Two-electron density-matrix bounds for triplet RhF, (12e, 8o)

The bond length is set to 1.90 Å. H is the Coulomb Hamiltonian of 12 electrons in the 8 natural orbitals of a ³B₁ CASSCF/def2-SVP (core potential on Rh) solution, with 7 inner orbitals (5 a₁, 1 b₁, 1 b₂) kept full. This finite model is defined by its integrals in double precision, and its lower bounds say nothing about the continuum.

Orbitals (C2v labels; main atomic weights; outer means beyond the valence shells):
1 (b₂), 2 (b₁): F 2pπ
3 (a₁): σ on F; F 2p 81%
4 (b₂): Rh 4dπ
5 (a₂): Rh 4dδ
6 (b₁): Rh 4dπ
7 (a₁): Rh 4d
8 (a₁): partly outer σ

The determinant Φ with occupations |22222110⟩ and unpaired spins up lies at −209.0569 hartree. E is H's lowest triplet eigenvalue, in millihartree (mEh) from there, and −E will be called the correlation energy. How closely does each positivity condition bound E, and what does it forbid?

Energy bounds are rounded outwards (lower ones down, upper ones up). The gaps and percentages that follow come from the printed numbers, and are rounded down where marked ≥.

⟨H⟩ is linear in the one- and two-electron density matrices (the moments), so its minimum under conditions that every state obeys is a lower bound, here certified in interval arithmetic. The minimizing moments are called the optimum. With annihilators a, occupations n = a†a and their total N, ⟨B†B⟩ ≥ 0 for any linear combination B of monomials aa (D), a†a† (Q) or a†a (G). For aaa (T1) or a†aa (T2), the three-electron terms cancel in ⟨B†B + BB†⟩ ≥ 0. With S_z = S = 1, the sum rules are ⟨X(N↑ − 7)⟩ = ⟨X(N↓ − 5)⟩ = ⟨XS₊⟩ = 0 for X = 1 or a†a. They fix 21 ↑↑, 35 ↑↓ and 10 ↓↓ electron pairs, and 0, 3 and 3 hole pairs. The 804 distinct moments fill blocks of these sizes.
operators | A₁ | A₂ | B₁ | B₂
D, Q, ΔS_z = 0 | 18 | 14 | 16 | 16
D, Q, ΔS_z = ±1 | 5 | 7 | 8 | 8
G, ΔS_z = 0 | 36 | 28 | 32 | 32
G, ΔS_z = ±1 | 18 | 14 | 16 | 16
T1, ΔS_z = ±1/2 | 54 | 58 | 56 | 56
T1, ΔS_z = ±3/2 | 11 | 17 | 14 | 14
T2, ΔS_z = ±1/2 | 186 | 182 | 184 | 184
T2, ΔS_z = ±3/2 | 54 | 58 | 56 | 56

H couples Φ by V = 11 mEh to a function with occupations |22211220⟩ that lies Δ = 28 above it, so those two alone reach about Δ/2 − √(V² + Δ²/4) = −3.8. Full CI (96 ³B₁ functions) gives a state Ψ with the leading weights |22222110⟩ 0.888, |22211220⟩ 0.102, |22022112⟩ 0.0060, |21122211⟩ 0.0012, |22022121⟩ 0.00080, |22011222⟩ 0.00070 and occupations 2.000, 1.998, 1.983, 1.897, 1.897, 1.105, 1.104, 0.017. Ψ proves E ≤ −24.6547 and is numerically exact, so a lower bound's gap to that is its own slack. Among cheaper upper bounds, CISD (39 functions) gives −23.08 and CISDT (84 functions) gives −23.47, with excitations counted by orbital occupations.

In the ladder, Pauli caps each spin orbital at one electron. An eigenvalue is the least value of a condition's mean square over B with coefficients of norm 1, and the last column has those below −10⁻⁵ of the next two conditions, at each optimum.
conditions | E ≥ | gap | gap over −E | seconds | eigenvalues
D | −14896 | 14871.3453 | 60319% | 0.2 | Q −5.0, G −31
D+Pauli | −11646 | 11621.3453 | 47136% | 0.3 | Q −1.0, G −9.4
DQ | −52.7 | 28.0453 | 114% | 0.3 | G −0.12, T1 −0.080
DG | −29.33 | 4.6753 | 19% | 0.5 | Q −0.035, T1 −0.034
DQG | −25.110 | 0.4553 | 1.8% | 0.5 | T1 −0.0014, T2 −0.0026
DQG+T1 | −24.8380 | 0.1833 | 0.74% | 1 | T2 −0.00048
DQG+T2 | −24.6571 | 0.0024 | 0.0097% | 6.6 | –
DQG+T1+T2 | −24.6571 | 0.0024 | 0.0097% | 7.5 | –

D alone lets orbital 5 [Rh 4dδ] hold 5.99 electrons, and Pauli closes 22% of the D gap.

The D+Pauli optimum violates Q, for example on orbital 5 [Rh 4dδ]. For B = a†₅↑a†₅↓, B†B = (1−n₅↑)(1−n₅↓) = 1 − n₅↑ − n₅↓ + n₅↑n₅↓ has the rounded mean 0.000 in Ψ, but −1.000 in that optimum. In all, Q closes 99.8% of the D+Pauli gap. Imposing this inequality alone gives E ≥ −11560, or 0.7% of the gain from Q.

The DQ optimum violates G, for example on orbitals 6 [Rh 4dπ] and 8 [partly outer σ]. For B = a†₆↓a₈↓, B†B = (1−n₆↓)n₈↓ = n₈↓ − n₆↓n₈↓ has the mean 0.007 in Ψ, but −0.021 in that optimum. In all, G closes 98% of the DQ gap. Imposing this inequality alone gains next to nothing. All of G on these 2 orbitals gains next to nothing.

The DG optimum violates Q, for example on orbitals 2 [F 2pπ], 3 [σ on F], 4 [Rh 4dπ], 5 [Rh 4dδ], 6 [Rh 4dπ] and 7 [Rh 4d]. Take B₁ = a†₆↓a†₇↓, B₂ = a†₄↓a†₅↓ and B₃ = a†₂↓a†₃↓.
rounded mean of | Ψ | DG
B₁†B₁ = (1−n₆↓)(1−n₇↓) = 1 − n₆↓ − n₇↓ + n₆↓n₇↓ | 0.894 | 0.815
B₂†B₂ = (1−n₄↓)(1−n₅↓) = 1 − n₄↓ − n₅↓ + n₄↓n₅↓ | 0.103 | 0.125
B₃†B₃ = (1−n₂↓)(1−n₃↓) = 1 − n₂↓ − n₃↓ + n₂↓n₃↓ | 0.001 | 0.001
B₁†B₂ = a₇↓a₆↓a†₄↓a†₅↓ = a†₄↓a†₅↓a₇↓a₆↓ | 0.304 | 0.333
B₁†B₃ = a₇↓a₆↓a†₂↓a†₃↓ = a†₂↓a†₃↓a₇↓a₆↓ | 0.013 | 0.072
B₂†B₃ = a₅↓a₄↓a†₂↓a†₃↓ = a†₂↓a†₃↓a₅↓a₄↓ | 0.004 | −0.001
For B = B₁ − 2B₂ − 2B₃, the last column gives ⟨B†B⟩ = 0.815 + 4×0.125 + 4×0.001 − 4×0.333 − 4×0.072 − 8×0.001 = −0.309, against 0.074 in Ψ. In all, Q closes 90% of the DG gap. Imposing this 3×3 block alone gives E ≥ −28.94, or 9.2% of the gain from Q. All of Q on these 6 orbitals gives E ≥ −28.02, or 31% of that gain.

The DQG optimum violates T1, for example on orbitals 3 [σ on F], 7 [Rh 4d] and 8 [partly outer σ]. For B = a₈↑a₇↓a₃↓ (braces are anticommutators), {B†, B} = n₃↓n₇↓n₈↑ + (1−n₃↓)(1−n₇↓)(1−n₈↑) = 1 − n₃↓ − n₇↓ − n₈↑ + n₃↓n₇↓ + n₃↓n₈↑ + n₇↓n₈↑ has the mean 0.0006 in Ψ, but −0.0009 in that optimum. In all, T1 closes 60% of the DQG gap. Imposing this inequality alone gives E ≥ −25.106, or 1.5% of the gain from T1. All of T1 on these 3 orbitals gives E ≥ −25.100, or 3.7% of that gain.

The DQG optimum violates T2, for example on orbitals 3 [σ on F], 5 [Rh 4dδ] and 8 [partly outer σ]. For B = a†₅↓a₈↑a₃↓, {B†, B} = n₃↓(1−n₅↓)n₈↑ + (1−n₃↓)n₅↓(1−n₈↑) = n₅↓ − n₃↓n₅↓ + n₃↓n₈↑ − n₅↓n₈↑ has the mean 0.0009 in Ψ, but −0.0011 in that optimum. In all, T2 closes 99.5% of the DQG gap. Imposing this inequality alone gives E ≥ −25.108, or 0.4% of the gain from T2. All of T2 on these 3 orbitals gives E ≥ −25.106, or 0.9% of that gain.

The DQG+T1 optimum violates T2, for example on orbitals 1 [F 2pπ], 4 [Rh 4dπ] and 7 [Rh 4d]. Take B₁ = a†₁↑a₇↓a₄↓ and B₂ = a†₁↑a₇↓a₁↓.
rounded mean of | Ψ | DQG+T1
{B₁†, B₁} = (1−n₁↑)n₄↓n₇↓ + n₁↑(1−n₄↓)(1−n₇↓) = n₁↑ − n₁↑n₄↓ − n₁↑n₇↓ + n₄↓n₇↓ | 0.000065 | 0.000110
{B₂†, B₂} = (1−n₁↑)n₁↓n₇↓ + n₁↑(1−n₁↓)(1−n₇↓) | 0.000009 | 0.000036
{B₁†, B₂} = [(1−n₁↑)n₇↓ − n₁↑(1−n₇↓)]a†₄↓a₁↓ = −(n₁↑ − n₇↓)a†₄↓a₁↓ | −0.000007 | 0.000099
In the last column the cross term's size exceeds the Cauchy–Schwarz limit √(0.000110×0.000036) = 0.000063. For B = B₁ − B₂, ⟨B†B + BB†⟩ = 0.000110 + 0.000036 − 2×0.000099 = −0.000052, against 0.000088 in Ψ. In all, T2 closes 99% of the DQG+T1 gap. Imposing this 2×2 block alone gives E ≥ −24.8378, or 0.1% of the gain from T2. All of T2 on these 3 orbitals gives E ≥ −24.8377, or 0.2% of that gain.

The optima's moments, here and above, are uncertified. In this selection, n with no arrow counts both spins, and S is an orbital's spin.
rounded mean of | Ψ | DQG+T1+T2 | DQG+T1 | DQG | DQ
n₁ | 2.000 | 2.000 | 1.999 | 1.999 | 1.961
n₂ | 1.998 | 1.998 | 1.998 | 1.998 | 1.957
n₃ | 1.983 | 1.983 | 1.983 | 1.982 | 1.952
n₄ | 1.897 | 1.897 | 1.895 | 1.892 | 1.522
n₅ | 1.897 | 1.897 | 1.895 | 1.893 | 1.897
n₆ | 1.105 | 1.105 | 1.106 | 1.108 | 1.154
n₇ | 1.104 | 1.104 | 1.106 | 1.109 | 1.500
n₈ | 0.017 | 0.017 | 0.017 | 0.017 | 0.057
a†₈↑a†₈↓a₃↓a₃↑ | −0.082 | −0.082 | −0.082 | −0.082 | −0.150
a†₈↑a†₈↓a₂↓a₂↑ | −0.010 | −0.010 | −0.011 | −0.011 | −0.019
a†₈↑a†₈↓a₁↓a₁↑ | −0.010 | −0.010 | −0.011 | −0.010 | −0.019
S₆·S₇ | 0.224 | 0.223 | 0.223 | 0.222 | 0.107
S₄·S₅ | 0.026 | 0.026 | 0.026 | 0.026 | 0.015

So −24.6571 ≤ E ≤ −24.6547. CISD provably holds at least 23.08/25.110 ≥ 91.9% of the correlation energy by DQG, and 23.08/24.6571 ≥ 93.6% by DQG+T1+T2.